Two bosons on a ring with two barriers

Two bosons (ħ = m = 1) move in the continuum on a ring of circumference 12, with −6 ≤ x ≤ 6, in the potential v(x) = χ[−1.5, −0.5] + 0.2χ[0.75, 1.25], where χ is 1 on its interval and 0 elsewhere. They have the Rydberg-dressed repulsion w(r) = 1/[1 + r⁶] along the chord r = (12/π)|sin(πΔx/12)|. E is the lowest level without flux. What does a flux Φ of half a quantum do?

Bounds, including those on one-particle levels, are rounded outwards (lower ones down, upper ones up). Tabulated gaps come from the printed numbers.

The lowest one-particle levels are:
Φ | orbital | free wavenumber | energy to first order in v | certified at least
0 | 1 | 0 | 0 + 0.092 | 0.032
0 | 2, 3 | ±(1/6)π | 0.137 + 0.092 ± 0.076 | 0.150, 0.265
0 | 4, 5 | ±(1/3)π | 0.548 + 0.092 ± 0.065 | 0.574, 0.702
½ | 1, 2 | ±(1/12)π | 0.034 + 0.092 ± 0.087 | 0.038, 0.123
Dropping w gives E ≥ 2 × 0.032 = 0.064.

A preliminary trial state gives E ≤ 0.16. Bazley's inequality w ≥ P[P(w + c)⁻¹P]⁻¹P − c holds for any projection P and shift c > 0. If P keeps the orbital products with energy under the cutoff 0.16 + c, all others stay at or above 0.16, and a finite matrix gives the bound. For the orbitals (1,1) alone, ⟨w⟩ ≈ 0.247 would become 1/6.661 − 0.1 ≈ 0.050 at c = 0.1. The cutoff 0.26 keeps (1,1) and (1,2), where 1/(w + 0.1) ≈ [[6.661, −0.082], [−0.082, 5.348]]. From unrounded entries and orbital energies, H becomes [[0.1142, 0.0023], [0.0023, 0.2699]], which gives 0.114. The best trial state's main configurations in the first eight orbitals have these uncertified weights.
orbitals | energy | in that matrix's lowest state | in the best trial state
(1,1) | 2 × 0.032 = 0.064 | 0.9998 | 0.7596
(2,2) | 2 × 0.150 = 0.300 | left out | 0.1432
(1,3) | 0.032 + 0.265 = 0.297 | left out | 0.0745
(3,3) | 2 × 0.265 = 0.530 | left out | 0.0155
(2,4) | 0.150 + 0.574 = 0.724 | left out | 0.0024
(4,4) | 2 × 0.574 = 1.148 | left out | 0.0016
(3,5) | 0.265 + 0.702 = 0.967 | left out | 0.0009
all others | – | 0.0002 | 0.0023

Rayleigh–Ritz gives upper bounds, and gaps are relative to w's effect, 0.0953.
c | cutoff | states | lower | upper | gap | time
0.1 | 0.26 | 2 | 0.11 | 0.32 | 220% | 30 ms
0.3 | 0.46 | 5 | 0.144 | 0.175 | 33% | 20 ms
1 | 1.16 | 13 | 0.1575 | 0.1616 | 4.3% | 20 ms
3 | 3.16 | 38 | 0.15915 | 0.15945 | 0.31% | 30 ms
10 | 10.16 | 121 | 0.159280 | 0.159328 | 0.050% | 40 ms
30 | 30.16 | 351 | 0.1592967 | 0.1593027 | 0.0063% | 0.12 s
So 0.1592967 ≤ E ≤ 0.1593027. Even without w, the enclosures of the orbital energies would leave a gap of 2.9×10⁻⁶. The trial state has ⟨w⟩ ≈ 0.0299 and largest natural occupations 1.649, 0.292, 0.054, 0.003.

The same method encloses the other state.
state | bound without w | main orbitals and weight | lower | upper | minus E
lowest level at Φ = ½ | 0.076 | (1,1), 69% | 0.1802225 | 0.1802263 | [0.0209198, 0.0209296]
The flux raises the ground state by between 0.0209198 and 0.0209296.

Other repulsions give:
w | ground state at Φ = 0 | at Φ = ½ | shift
0.1/[1 + r⁶] | [0.08608, 0.08610] | [0.10082, 0.10083] | [0.01472, 0.01475]
0.25/[1 + r⁶] | [0.11051, 0.11053] | [0.12800, 0.12801] | [0.01747, 0.01750]
0.5/[1 + r⁶] | [0.13566, 0.13568] | [0.15552, 0.15553] | [0.01984, 0.01987]
1.5/[1 + r⁶] | [0.17032, 0.17033] | [0.19126, 0.19128] | [0.02093, 0.02096]